A correlation in the Ising ferromagnet in a field on the hyperkagome lattice

The infinite hyperkagome lattice has sites A to F in each cell (x,y,z). The bonds are A–B(1,0,0), A–C, A–D, A–F(0,0,−1), B–C, B–E, B–F(−1,0,−1), C–D, C–E, D–E(0,−1,0), D–F, E–F(0,1,0) and their translates, where a bare letter means cell 0. Each site has a spin + or −, and δᵢⱼ is 1 for equal spins and 0 otherwise, while uᵢ is 1 for + and 0 for −. The Boltzmann weight has a factor (3/2)^δᵢⱼ for each bond and (3/2)^uᵢ for each site. Up to a shift of the energy's zero, that is H = −ΣJσᵢσⱼ − hΣσᵢ with βJ = 0.203 and βh = 0.203. Bound ⟨δᵢⱼ⟩ on sites B and C, averaged over the lattice's symmetries, in any periodic Gibbs state.

Bounds are rounded outwards (lower ones down, upper ones up), and the gaps between them come from the printed numbers.

Averaging over lattice symmetries keeps a state Gibbs. In a Gibbs state any finite set of free sites has Boltzmann probabilities given its boundary (the Dobrushin–Lanford–Ruelle equations), but the boundary's distribution is unknown. So any quantity's average lies between its least and greatest conditional mean, and terms that average to zero by symmetry may be added to it first. The tables give these conditional means, with one boundary state for each distinct row of means, and in each ⟨X⟩ is the wanted average.

Let site 0 = A be free, with the boundary 1 = B(1,0,0), 2 = C, 3 = D, 4 = F(0,0,−1). Take X = (δ₀₁ + δ₀₂ + δ₀₃ + δ₀₄)/4, Y = u₀, V = (u₁ + u₂ + u₃ + u₄)/4 and W = (δ₁₄ + δ₂₃)/2. By symmetry ⟨Y⟩ = ⟨V⟩ and ⟨X⟩ = ⟨W⟩.
boundary | odds +:− | X | Y | V | W | X + (25/14)(Y − V) + (1/128)(X − W) | X + (7/15)(Y − V) + (5/11)(X − W)
++++ | 243:32 | 243/275 | 243/275 | 1 | 1 | 0.675 | 0.77644
+++− | 27:8 | 89/140 | 27/35 | 3/4 | 1/2 | 0.675 | 0.707
++−− | 3:2 | 1/2 | 3/5 | 1/2 | 0 | 0.682 | 0.774
+−−+ | 3:2 | 1/2 | 3/5 | 1/2 | 1 | 1209/1792 | 0.319
+−−− | 2:3 | 11/20 | 2/5 | 1/4 | 1/2 | 0.818 | 0.643
−−−− | 8:27 | 27/35 | 8/35 | 0 | 1 | 1.178 | 0.774
X + (25/14)(Y − V) + (1/128)(X − W) is least at +−−+, so ⟨X⟩ ≥ 1209/1792. X + (7/15)(Y − V) + (5/11)(X − W) is greatest at ++++, so ⟨X⟩ ≤ 0.7765.

Let sites 0 = A and 1 = B(1,0,0) be free, with the boundary 2 = C, 3 = D, 4 = F(0,0,−1), 5 = C(1,0,0), 6 = E(1,0,0). Take X = δ₀₁, Y = (u₀ + u₁)/2, V = (u₂ + u₃ + u₄ + u₅ + u₆)/5 and W = u₄. By symmetry ⟨Y⟩ = ⟨V⟩ and ⟨Y⟩ = ⟨W⟩.
boundary | odds ++:+−:−+:−− | X | Y | V | W | X + (11/12)(Y − V) + (4/43)(Y − W) | X + (9/23)(Y − V) − (1/13)(Y − W)
+++++ | 6561:864:864:256 | 0.7978 | 0.8689 | 1 | 1 | 0.665 | 0.7566
++++− | 729:216:96:64 | 61/85 | 177/221 | 4/5 | 1 | 0.700 | 0.733
+++−− | 243:162:32:48 | 3/5 | 68/97 | 3/5 | 1 | 0.6648 | 0.663
++−++ | 81:24:24:16 | 97/145 | 21/29 | 4/5 | 0 | 0.667 | 0.584
++−+− | 27:18:8:12 | 3/5 | 8/13 | 3/5 | 0 | 0.671 | 0.559
++−−− | 54:81:16:54 | 108/205 | 1/2 | 2/5 | 0 | 0.665 | 0.527
+−++− | 81:24:24:16 | 97/145 | 21/29 | 3/5 | 1 | 0.757 | 0.739
+−+−− | 27:18:8:12 | 3/5 | 8/13 | 2/5 | 1 | 0.762 | 0.714
+−−+− | 3:2:2:3 | 3/5 | 1/2 | 2/5 | 0 | 0.738 | 0.601
+−−−− | 12:18:8:27 | 3/5 | 5/13 | 1/5 | 0 | 0.805 | 0.643
−−+−− | 3:2:2:3 | 3/5 | 1/2 | 1/5 | 1 | 0.828 | 0.756
−−−−− | 16:24:24:81 | 97/145 | 8/29 | 0 | 0 | 0.948 | 0.756
X + (11/12)(Y − V) + (4/43)(Y − W) is least at +++−−, so ⟨X⟩ ≥ 0.6648. X + (9/23)(Y − V) − (1/13)(Y − W) is greatest at +++++, so ⟨X⟩ ≤ 0.7566.

Let sites 0 = F(0,0,−1), 1 = A and 2 = B(1,0,0) be free, with the boundary 3 = D(0,0,−1), 4 = E(0,−1,−1), 5 = C, 6 = D, 7 = C(1,0,0), 8 = E(1,0,0). Take X = (δ₀₁ + δ₀₂ + δ₁₂)/3, Y = (u₀ + u₁ + u₂)/3, V = (u₃ + u₄ + u₅ + u₆ + u₇ + u₈)/6 and W = (δ₀₃ + δ₀₄ + δ₁₅ + δ₁₆ + δ₂₇ + δ₂₈)/6. By symmetry ⟨Y⟩ = ⟨V⟩ and ⟨X⟩ = ⟨W⟩.
boundary | X | Y | V | W | X + (8/11)(Y − V) − (4/11)(X − W) | X + (7/32)(Y − V) + (8/25)(X − W)
++++++ | 673/865 | 0.84674 | 1 | 0.84674 | 0.692 | 0.72252
+++++− | 0.7184 | 0.7882 | 5/6 | 0.7180 | 0.6854 | 0.709
++++−− | 0.6356 | 0.7071 | 2/3 | 0.6925 | 0.686 | 0.626
+++−+− | 131/195 | 703/975 | 2/3 | 586/975 | 0.686 | 0.706
+++−−− | 119/195 | 0.632 | 1/2 | 25/42 | 0.701 | 0.644
++−−−− | 191/330 | 89/165 | 1/3 | 34/55 | 0.743 | 0.611
+−+−+− | 29/45 | 29/45 | 1/2 | 1/2 | 0.697 | 0.722
+−+−−− | 119/195 | 107/195 | 1/3 | 101/195 | 0.733 | 0.687
+−−−−− | 119/195 | 88/195 | 1/6 | 17/30 | 0.801 | 0.686
−−−−−− | 29/45 | 16/45 | 0 | 29/45 | 0.903 | 0.722
X + (8/11)(Y − V) − (4/11)(X − W) is least at +++++−, so ⟨X⟩ ≥ 0.6854. X + (7/32)(Y − V) + (8/25)(X − W) is greatest at ++++++, so ⟨X⟩ ≤ 0.7226.

Using every such identity gives a linear program for the boundary states' probabilities. Each row below adds one set of free sites, which replaces any that it contains. Gaps are relative to |⟨δᵢⱼ⟩ − 1/2|, the distance from random states, which is 0.193 at the last row's midpoint.
region added | unknowns | ⟨δᵢⱼ⟩ ≥ | ⟨δᵢⱼ⟩ ≤ | gap | time
each single site | 7 | 0.674 | 0.776 | 53% | 0.02 s
A, B(1,0,0) | 20 | 0.685 | 0.723 | 20% | 0.03 s
F(0,0,−1), A, B(1,0,0) | 16 | 0.685 | 0.723 | 20% | 0.02 s
A, C, B(1,0,0) | 52 | 0.687 | 0.713 | 13% | 0.05 s
A, C, D, B(1,0,0) | 128 | 0.6901 | 0.6999 | 5.1% | 0.1 s
F(0,0,−1), A, C, D, B(1,0,0) | 76 | 0.6901 | 0.6996 | 4.9% | 0.05 s
F(0,0,−1), A, B, C, E, B(1,0,0) | 348 | 0.6918 | 0.6952 | 1.8% | 1 s
F(0,0,−1), A, B, C, D, E, B(1,0,0) | 528 | 0.6920 | 0.6951 | 1.6% | 3 s
F(0,0,−1), A, C, A(1,0,0), B(1,0,0), C(1,0,0), D(1,0,0), B(2,0,0) | 1,584 | 0.6922 | 0.6947 | 1.3% | 39 s

In row 6, the range is [0.6051, 0.7508] from one region and its own symmetries alone, [0.6897, 0.7040] with identities between single sites and [0.6901, 0.6996] with those between pairs. With the weight (3/2)^(δᵢⱼ) changed to w^(δᵢⱼ), row 6 gives [0.5651, 0.5657] at w = 8/7, [0.6004, 0.6029] at w = 5/4, [0.8662, 0.8713] at w = 2 and [0.8736, 0.9787] at w = 3.